Casimir bounds for a Heisenberg magnet on an octahedron

Site i has spin sᵢ and spin vector Sᵢ (ħ = 1). Enclose the lowest eigenvalue E₀ of
  (a) H = 2S₁·S₂ + 2S₁·S₃ − S₁·S₄ + S₁·S₅ + 2S₂·S₃ + S₂·S₄ + S₂·S₆ + S₃·S₅ − S₃·S₆ + 2S₄·S₅ + 2S₄·S₆ + 2S₅·S₆, with all spins 1/2
  (b) H = S₁·S₂ + S₁·S₃ + S₁·S₄ + S₁·S₅ + S₂·S₃ + S₂·S₄ + S₂·S₆ + S₃·S₅ + S₃·S₆ + S₄·S₅ + S₄·S₆ + S₅·S₆, with all spins 1/2
  (c) H = S₁·S₂ + 3S₁·S₃ + S₁·S₄ + 2S₁·S₅ + 3S₂·S₃ + 2S₂·S₄ + S₂·S₆ + S₃·S₅ + 2S₃·S₆ + S₄·S₅ + 3S₄·S₆ + 3S₅·S₆, with all spins 5/2

Bounds are rounded outwards (lower ones down, upper ones up). Percentages come from the rounded numbers as printed.

(a) Giving each term its own lowest eigenvalue, E₀ ≥ −25/2. Larger blocks can do better, and the addition of angular momenta solves some of them.

If the spins of two groups of sites add up to p ≥ q, the scalar product of their spin vectors is at least −q(p + 1). Allowing stars (a site with some of its neighbours), write H as the sum of the left sides in
  −S₁·S₄ ≥ −1/4
  −S₃·S₆ ≥ −1/4
  S₁·(S₂ + S₃) ≥ −(1/2)·2 = −1
  S₂·(S₁ + S₃ + S₄ + S₆) ≥ −(1/2)·3 = −3/2
  S₃·(S₁ + S₂) ≥ −1
  S₄·(S₅ + S₆) ≥ −1
  S₅·(S₁ + S₃ + S₄ + S₆) ≥ −3/2
  S₆·(S₄ + S₅) ≥ −1
The shared terms add up: 1 + 1 = 2 for S₁·S₂, S₁·S₃, S₂·S₃, S₄·S₅, S₄·S₆, S₅·S₆. So E₀ ≥ −15/2 = −7.5.

Over all pairs of a group with total spin S, Σ Sᵢ·Sⱼ = [S(S+1) − Σ sᵢ(sᵢ+1)]/2. Allowing fully connected groups, write H as the sum of the left sides in
  −S₁·S₄ ≥ −1/4
  −S₃·S₆ ≥ −1/4
  S₅·(S₁ + S₃ + S₄ + S₆) ≥ −3/2
  2[S₁·S₂ + S₁·S₃ + S₂·S₃] ≥ 2(3/4 − 3·(3/4))/2 = −3/2
  S₂·S₄ + S₂·S₆ + S₄·S₆ ≥ (3/4 − 3·(3/4))/2 = −3/4
  S₄·S₅ + S₄·S₆ + S₅·S₆ ≥ −3/4
Here 1 + 1 = 2 for S₄·S₅, S₅·S₆, S₄·S₆. So E₀ ≥ −5. Allowing bipartite blocks (two groups with every bond between them) gains nothing.

For an upper bound, take a − b, where a = (1,2)(3,5)(4,6), b = (1,3)(2,6)(4,5) are products of singlets (↑↓ − ↓↑)/√2. Between two of them, Sᵢ·Sⱼ is −3/4 or 3/4 times the overlap if their bonds link i to j in an odd or even number of steps, and otherwise 0. So
  ⟨a|H|a⟩ = (3/4)(−2 − 1 − 2) = −15/4
  ⟨a|b⟩ = 1/4, ⟨a|H|b⟩ = (3/16)(−2 − 2 + 1 + 1 + 2 + 1 − 1 − 1 + 1 − 2 − 2 + 2) = −3/8
  ⟨b|H|b⟩ = (3/4)(−2 − 1 − 2) = −15/4
and ⟨H⟩ = [−15/4 − 2·(−3/8) − 15/4]/[1 − 2·(1/4) + 1] = −9/2 = −4.5.

Hence −5 ≤ E₀ ≤ −4.5, a gap of 11% of the trial energy's depth below the spectrum's mean (at 0). Numerically (uncertified) E₀ ≈ −4.5000, so the lower bound has all of the slack.

(b) Term by term, E₀ ≥ −9.

Allowing stars, write H as the sum of the left sides in
  (1/2)S₁·(S₂ + S₃ + S₄ + S₅) ≥ −(1/2)·(1/2)·3 = −3/4
  (1/2)S₂·(S₁ + S₃ + S₄ + S₆) ≥ −3/4
  (1/2)S₃·(S₁ + S₂ + S₅ + S₆) ≥ −3/4
  (1/2)S₄·(S₁ + S₂ + S₅ + S₆) ≥ −3/4
  (1/2)S₅·(S₁ + S₃ + S₄ + S₆) ≥ −3/4
  (1/2)S₆·(S₂ + S₃ + S₄ + S₅) ≥ −3/4
Here 1/2 + 1/2 = 1 for S₁·S₂, S₁·S₃, S₁·S₄, S₁·S₅, S₂·S₃, S₂·S₄, S₂·S₆, S₃·S₅, S₃·S₆, S₄·S₅, S₄·S₆, S₅·S₆. So E₀ ≥ −9/2 = −4.5.

Allowing fully connected groups, write H as the sum of the left sides in
  S₁·S₂ + S₁·S₄ + S₂·S₄ ≥ −3/4
  S₁·S₃ + S₁·S₅ + S₃·S₅ ≥ −3/4
  S₂·S₃ + S₂·S₆ + S₃·S₆ ≥ −3/4
  S₄·S₅ + S₄·S₆ + S₅·S₆ ≥ −3/4
So E₀ ≥ −3.

For an upper bound, take a − b, where a = (1,2)(3,5)(4,6), b = (1,3)(2,4)(5,6). So
  ⟨a|H|a⟩ = (3/4)(−1 − 1 − 1) = −9/4
  ⟨a|b⟩ = 1/4, ⟨a|H|b⟩ = (3/16)(−1 − 1 + 1 + 1 + 1 − 1 + 1 − 1 + 1 + 1 − 1 − 1) = 0
  ⟨b|H|b⟩ = (3/4)(−1 − 1 − 1) = −9/4
and ⟨H⟩ = [−9/4 − 9/4]/[1 − 2·(1/4) + 1] = −3. The bounds meet, so E₀ = −3.

(c) Term by term, E₀ ≥ −805/4.

Allowing stars, write H as the sum of the left sides in
  S₁·(S₃ + S₅) ≥ −(5/2)·6 = −15
  S₂·(S₁ + S₃ + S₄ + S₆) ≥ −(5/2)·11 = −55/2
  S₃·(S₁ + S₂ + S₆) ≥ −(5/2)·(17/2) = −85/4
  S₃·(S₁ + S₂ + S₅ + S₆) ≥ −55/2
  S₄·(S₁ + S₂ + S₅ + S₆) ≥ −55/2
  S₅·(S₁ + S₆) ≥ −15
  2S₆·(S₄ + S₅) ≥ −2·(5/2)·6 = −30
Here 1 + 1 + 1 = 3 for S₁·S₃, S₂·S₃; 1 + 1 = 2 for S₁·S₅, S₂·S₄, S₃·S₆; 1 + 2 = 3 for S₄·S₆, S₅·S₆. So E₀ ≥ −655/4 = −163.75.

Allowing fully connected groups, write H as the sum of the left sides in
  (1/3)S₂·(S₃ + S₄) ≥ −(1/3)·(5/2)·6 = −5
  (1/3)S₃·(S₁ + S₂) ≥ −5
  S₃·(S₁ + S₂ + S₆) ≥ −85/4
  S₄·(S₁ + S₂ + S₆) ≥ −85/4
  (4/3)S₅·(S₁ + S₆) ≥ −(4/3)·(5/2)·6 = −20
  (1/3)S₆·(S₃ + S₄ + S₅) ≥ −(1/3)·(5/2)·(17/2) = −85/12
  S₁·S₂ + S₁·S₃ + S₂·S₃ ≥ (3/4 − 3·(35/4))/2 = −51/4
  (2/3)[S₁·S₃ + S₁·S₅ + S₃·S₅] ≥ (2/3)(3/4 − 3·(35/4))/2 = −17/2
  (1/3)[S₂·S₃ + S₂·S₆ + S₃·S₆] ≥ (1/3)(3/4 − 3·(35/4))/2 = −17/4
  (2/3)[S₂·S₄ + S₂·S₆ + S₄·S₆] ≥ −17/2
  (1/3)[S₃·S₅ + S₃·S₆ + S₅·S₆] ≥ −17/4
  S₄·S₅ + S₄·S₆ + S₅·S₆ ≥ −51/4
Here 1/3 + 1/3 + 1 + 1 + 1/3 = 3 for S₂·S₃; 1/3 + 1 + 2/3 = 2 for S₂·S₄; 1/3 + 1 + 1 + 2/3 = 3 for S₁·S₃; 1 + 1/3 + 1/3 + 1/3 = 2 for S₃·S₆; 1 + 1/3 + 2/3 + 1 = 3 for S₄·S₆; 4/3 + 2/3 = 2 for S₁·S₅; 4/3 + 1/3 + 1/3 + 1 = 3 for S₅·S₆; 2/3 + 1/3 = 1 for S₃·S₅; 1/3 + 2/3 = 1 for S₂·S₆. So E₀ ≥ −1567/12 ≥ −130.5834. Allowing bipartite blocks gains nothing.

For an upper bound, take the state with
  S₁ + S₂ + S₆ (spin 15/2) and S₃ + S₄ + S₅ (spin 15/2) coupled to spin 0, with scalar product −255/4
In a group of sites at its largest spin p, Sᵢ acts as sᵢ/p times the group's spin, and an inner bond gives sᵢsⱼ. This gives ⟨H⟩ = 25/4 + 3·(−85/12) − 85/12 + 2·(−85/12) + 3·(−85/12) + 2·(−85/12) + 25/4 + 25/4 + 2·(−85/12) + 25/4 + 3·(−85/12) + 3·(−85/12) = −1315/12 ≤ −109.5833.

Hence −130.5834 ≤ E₀ ≤ −109.5833, a gap of 19% of the trial energy's depth below the spectrum's mean (at 0).